Bottom of the lowest band, from local energies, in a square lattice with plane group p4gm

A particle in the infinite continuum has H = −∇² + V, where

V = −C₁ + 0.6 C₂ + 0.5 C₃ − 0.8 C₄
C₁ = cos x cos y
C₂ = cos 2x + cos 2y
C₃ = sin 2x sin y − sin x sin 2y
C₄ = cos 2x cos 2y

Lengths are in units of a/2π and energies of (2πħ/a)²/2m, for a square of side a. Reciprocal vectors G = (h, j) have integer entries, and |G|² = h² + j². Bound the least energy E₀, which is measured from V's mean.

Bounds are rounded outwards (lower ones down, upper ones up). Percentages come from the printed numbers.

Term by term V ≥ −(1×1 + 0.6×2 + 0.5×2 + 0.8×1) = −4, and subdividing the cell proves V ≥ v = −2.15. To improve on E₀ ≥ −2.15, write H = (∇ + ∇S)†·(∇ + ∇S) + ε, with S real and periodic. Here ε = V + ∇²S − |∇S|² is the local energy of exp(−S). The first term is nonnegative and annihilates exp(−S), so min ε ≤ E₀ ≤ max ε (Barta).

Build S from C₁, C₂, C₃ and C₄. Each symmetrized wave C below has −∇²C = tC, so its coefficient in ∇Cᵢ·∇Cⱼ is that in CᵢCⱼ times (tᵢ + tⱼ − t)/2.

wave | t | size at most
C₁ | 2 | 1
C₂ | 4 | 2
C₃ | 5 | 2
C₄ | 8 | 1
C₅ = cos 3x cos y + cos x cos 3y | 10 | 2
C₆ = sin 3x sin 2y − sin 2x sin 3y | 13 | 2
C₇ = cos 4x + cos 4y | 16 | 2
C₈ = sin 4x sin y − sin x sin 4y | 17 | 2
C₉ = cos 3x cos 3y | 18 | 1
C₁₀ = cos 4x cos 2y + cos 2x cos 4y | 20 | 2
C₁₁ = sin 4x sin 3y − sin 3x sin 4y | 25 | 2
C₁₂ = cos 4x cos 4y | 32 | 1

C₁² = 1/4 + (1/4) C₂ + (1/4) C₄, so |∇C₁|² = 1/2 − (1/2) C₄
C₁C₂ = C₁ + (1/2) C₅, so ∇C₁·∇C₂ = 2 C₁ − C₅
C₁C₃ = −(1/4) C₃ + (1/4) C₆, so ∇C₁·∇C₃ = −(1/4) C₃ − (3/4) C₆
C₁C₄ = (1/4) C₁ + (1/4) C₅ + (1/4) C₉, so ∇C₁·∇C₄ = C₁ − C₉
C₂² = 1 + 2 C₄ + (1/2) C₇, so |∇C₂|² = 4 − 2 C₇
C₂C₃ = −(1/2) C₃ − (1/2) C₆ + (1/2) C₈, so ∇C₂·∇C₃ = −C₃ + C₆ − 2 C₈
C₂C₄ = (1/2) C₂ + (1/2) C₁₀, so ∇C₂·∇C₄ = 2 C₂ − 2 C₁₀
C₃² = 1/2 − (1/2) C₁ − (1/4) C₂ + (1/2) C₅ − (1/4) C₇ − (1/2) C₉ + (1/4) C₁₀, so |∇C₃|² = 5/2 − 2 C₁ − (3/4) C₂ + (3/4) C₇ + 2 C₉ − (5/4) C₁₀
C₃C₄ = −(1/4) C₈ + (1/4) C₁₁, so ∇C₃·∇C₄ = (1/2) C₈ − (3/2) C₁₁
C₄² = 1/4 + (1/4) C₇ + (1/4) C₁₂, so |∇C₄|² = 2 − 2 C₁₂

For S = s₁C₁ + s₂C₂ + s₃C₃ + s₄C₄, ε has mean −0.5 s₁² − 4 s₂² − 2.5 s₃² − 2 s₄², and its terms include C₁ times −1 − 2 s₁ − 4 s₁s₂ − 2 s₁s₄ + 2 s₃², C₂ times 0.6 − 4 s₂ − 4 s₂s₄ + 0.75 s₃², C₃ times 0.5 − 5 s₃ + 0.5 s₁s₃ + 2 s₂s₃ and C₄ times −0.8 − 8 s₄ + 0.5 s₁².

The coefficients −0.5, 0.15, 0.1 and −0.1 would make ∇²S cancel V. Tuned for a term-by-term estimate, S = −0.4 C₁ + 0.16 C₂ + 0.1 C₃ − 0.09 C₄ gives
ε = −0.2236 + 0.004 C₁ + 0.0251 C₂ + 0.012 C₃ − 0.128 C₅ − 0.092 C₆ + 0.0437 C₇ + 0.073 C₈ + 0.052 C₉ − 0.0451 C₁₀ − 0.027 C₁₁ + 0.0162 C₁₂.
The waves add up to at most 0.9640 in size, so E₀ ≥ −1.188.

Tuned for the true minimum, S = −0.23 C₁ + 0.13 C₂ + 0.088 C₃ − 0.1 C₄ gives
ε = −0.13341 − 0.450912 C₁ + 0.137808 C₂ + 0.07276 C₃ + 0.02645 C₄ − 0.0598 C₅ − 0.05324 C₆ + 0.027992 C₇ + 0.05456 C₈ + 0.030512 C₉ − 0.04232 C₁₀ − 0.0264 C₁₁ + 0.02 C₁₂.
At (0, 0), ε ≈ −0.380, and subdivision proves −0.390 ≤ ε ≤ 0.71 everywhere.

Since min ε is concave in S, it can be maximized numerically, and then proved by subdivision. The listed waves join S in order of their terms' sizes in the last ε above. The shortfall is measured from the upper end of −0.2225815 ≤ E₀ ≤ −0.2225814, which Ritz's method and a Schur complement give in 476 fully symmetric functions (the ground state is positive, so it has that symmetry).

waves in S | rounded coefficients of C₁, C₂, C₃, C₄ | E₀ ≥ | relative shortfall | time
C₁, C₂, C₃ and C₄ | −0.24, 0.13, 0.089, −0.10 | −0.373 | 68% | 52 ms
+ C₅, C₈ | −0.28, 0.15, 0.090, −0.098 | −0.332 | 49% | 81 ms
+ C₆, C₇, C₁₀ | −0.38, 0.16, 0.098, −0.085 | −0.259 | 16% | 0.1 s
+ C₉, C₁₁, C₁₂ | −0.37, 0.16, 0.099, −0.093 | −0.243 | 9.2% | 0.2 s
+ 12 more from the previous row's ε | −0.39, 0.16, 0.10, −0.090 | −0.2244 | 0.82% | 0.5 s
+ 24 more from the previous row's ε | −0.39, 0.16, 0.10, −0.090 | −0.222609 | 0.012% | 3.6 s

Second-order perturbation theory gives −1²×(1/4)/2 − 0.6²×1/4 − 0.5²×(1/2)/5 − 0.8²×(1/4)/8 ≈ −0.2600, which is provably too low, by about 17% of |E₀|.

Scale V by λ, and compare the first row's bound and relative shortfall with those of the Schur complement on the 5 functions of least t, which lowers λV among the rest to a floor proved afresh for each λ. Barta's bounds use the unrounded coefficients.

λ | E₀ at most | floor of λV | rounded coefficients in S | Barta | Schur
0.25 | −0.01561187 | −0.537 | −0.11, 0.038, 0.025, −0.026 | −0.0297 (90%) | −0.01561216 (0.0019%)
1 | −0.2225814 | −2.15 | −0.24, 0.13, 0.089, −0.10 | −0.373 (68%) | −0.22283 (0.11%)
4 | −2.75 | −8.59 | −0.34, 0.44, 0.23, −0.24 | −3.45 (25%) | −2.91 (5.8%)
16 | −21.45 | −34.4 | −0.56, 0.98, 0.50, −0.53 | −22.38 (4.3%) | −28.8 (34%)

Barta's bound is the higher only at λ = 16.